Band minimum with Rashba spin–orbit coupling, in a rectangular lattice with plane group p2mm

A spin-½ particle in the infinite plane has H = p² + 0.8 p₁σy − 0.8 p₂σx + V, where p₁ and p₂ are the components of −i∇ along ∇x and across it (on the side of ∇y), and

V = −0.5 C₁ − 0.4 C₂
C₁ = cos y
C₂ = cos x cos 2y

The coordinates are the phases bᵢ·r of the cell's reciprocal basis, so ∇² = ∂x² + 0.5∂y², with energies in units of ħ²b₁²/2m. Reciprocal vectors G = (h, j) have integer entries, and |G|² = h² + 0.5j². Bound its least energy E₁ over all Bloch vectors.

Bounds are rounded outwards (lower ones down, upper ones up), and squared distances are rounded up. Percentages come from the printed numbers.

Term by term, V ≥ v = −(0.5×1 + 0.4×1) = −0.9. First bound E₀, the least energy of p² + V, whose eigenfunction is positive and so fully symmetric.

function | t = p² | mean square
f₁ = 1 | 0 | 1
f₂ = cos y | 0.5 | 1/2
f₃ = cos x cos y | 1.5 | 1/4
f₄ = cos 2y | 2 | 1/2
f₅ = cos x cos 2y | 3 | 1/4
f₆ = cos x cos 3y | 5.5 | 1/4

C₁f₁ = f₂
C₂f₁ = f₅
Vf₁ = −0.5 f₂ − 0.4 f₅
C₁f₂ = (1/2) f₁ + (1/2) f₄
C₂f₂ = (1/2) f₃ + (1/2) f₆
Vf₂ = −0.25 f₁ − 0.2 f₃ − 0.25 f₄ − 0.2 f₆

Orthogonal to f₁ and f₂, p² + V ≥ t + v ≥ 1 − 0.9 = 0.1. So E = −0.214 is a lower bound if the Schur complement of p² + V − E on f₁ and f₂ is nonnegative. Each other function lowers that by at most the product of its couplings over t + v − E, which leaves [[a, b], [b, c]], with
a = 0.214 − 0.04/2.314 ≥ 0.1967
c = 0.357 − 0.01/0.814 − 0.03125/1.314 − 0.01/4.814 ≥ 0.3188
b = −0.25
As a > 0 and ac ≥ b², E₀ ≥ −0.214. From above, f₁ + u f₂ has energy (−0.5 u + 0.25 u²)/(1 + 0.5 u²), and u = 0.73 gives E₀ ≤ −0.183. More functions give −0.2048 ≤ E₀ ≤ −0.2047.

Without V the least energy is min [p² − 0.8 |p|] = −0.16, so E₁ ≥ −1.060. Multiplying the minimizing spinor plane wave by that eigenfunction gives E₁ ≤ E₀ − 0.16 ≤ −0.364. Completing squares, H = (p₁ + 0.4σy)² + (p₂ − 0.4σx)² − 0.32 + V. A gauge field, even a matrix one, can't bring the kinetic energy below that of the spinor's modulus, so this diamagnetic inequality gives E₁ ≥ E₀ − 0.32 ≥ −0.525. Or give a share s of p² to the spin terms and the rest to V, and add the two parts' least energies. These rows include the best of s = 0.1, 0.2, …, 0.9:

s | spin part ≥ | lattice part ≥ | E₁ ≥
0.4 | −0.400 | −0.277 | −0.677
0.6 | −0.267 | −0.339 | −0.606
0.8 | −0.200 | −0.453 | −0.653

V's symmetries, with the spin turned to match, and time reversal leave 1/4 of the zone, a quadrilateral with corners Γ = (0, 0), Y = (0, 1/2), X = (1/2, 0) and S = (1/2, 1/2). Keep 86 spinor waves, and use H ≥ p² − 0.8 |p| − 0.9 on the rest, with |p| ≥ |G| − max |k|, in a Schur complement at energy 0.4, to get a lower matrix. Cut the domain into cells, and let μ be the lower matrix's least eigenvalue at k, which is at most the lowest band there. For any point c, μ − |k − c|² is concave in k, so its least value at the corners bounds the whole cell. With rounded entries, eight triangles give E₁ ≥ −0.456:

corners | μ there | c | squared distance to c | least difference
Γ, Y, (1/4, 1/4) | −0.357, −0.370, −0.437 | (0.21, 0.28) | 0.084, 0.069, 0.003 | −0.441
Γ, (1/4, 0), (1/4, 1/4) | −0.357, −0.434, −0.437 | (0.25, 0.14) | 0.073, 0.010, 0.007 | −0.444
(1/4, 0), X, (1/4, 1/4) | −0.434, −0.420, −0.437 | (0.35, 0.14) | 0.020, 0.033, 0.017 | −0.454
(1/4, 1/4), Y, (1/4, 1/2) | −0.437, −0.370, −0.441 | (0.25, 0.39) | 0.010, 0.069, 0.007 | −0.448
(1/4, 1/4), (1/4, 1/2), (3/8, 3/8) | −0.437, −0.441, −0.444 | (0.3, 0.39) | 0.013, 0.009, 0.006 | −0.450
(1/4, 1/4), X, (1/2, 1/4) | −0.437, −0.420, −0.422 | (0.35, 0.15) | 0.015, 0.034, 0.028 | −0.454
(1/4, 1/4), (1/2, 1/4), S | −0.437, −0.422, −0.423 | (0.36, 0.36) | 0.019, 0.026, 0.030 | −0.456
(3/8, 3/8), (1/4, 1/2), S | −0.444, −0.441, −0.423 | (0.34, 0.47) | 0.006, 0.009, 0.027 | −0.450

Ritz's value at about (0.332, 0.500), found by the bisection below, gives E₁ ≤ −0.445664. The slack is the distance to the best upper bound, as a share of E₀ − E₁ ≈ 0.241. Now bisect the worst cell repeatedly, each half keeping its parent's bound if that is better. Here the corner values and distances aren't rounded.

method | E₁ ≥ | slack | time
diamagnetic | −0.525 | 33% | –
sharing, s = 0.6 | −0.606 | 67% | –
two triangles | −0.488 | 18% | 14 ms
eight triangles | −0.4537 | 3.3% | 87 ms
30 triangles | −0.44584 | 0.073% | 0.3 s
120 triangles | −0.445686 | 0.0091% | 1.4 s

So −0.445686 ≤ E₁ ≤ −0.445664. At Γ the band is at least −0.357, so the minimum isn't there. The spin terms gain between 1.50 and 1.51 times what they do without V. At other couplings:

spin–orbit terms times | E₀ − E₁ | without V | a near-best k
0.5 | [0.065, 0.066] | 0.040 | (0.19, 0)
1 | [0.240, 0.241] | 0.160 | (0.33, 0.50)
1.5 | [0.485, 0.486] | 0.360 | (0.50, 0.50)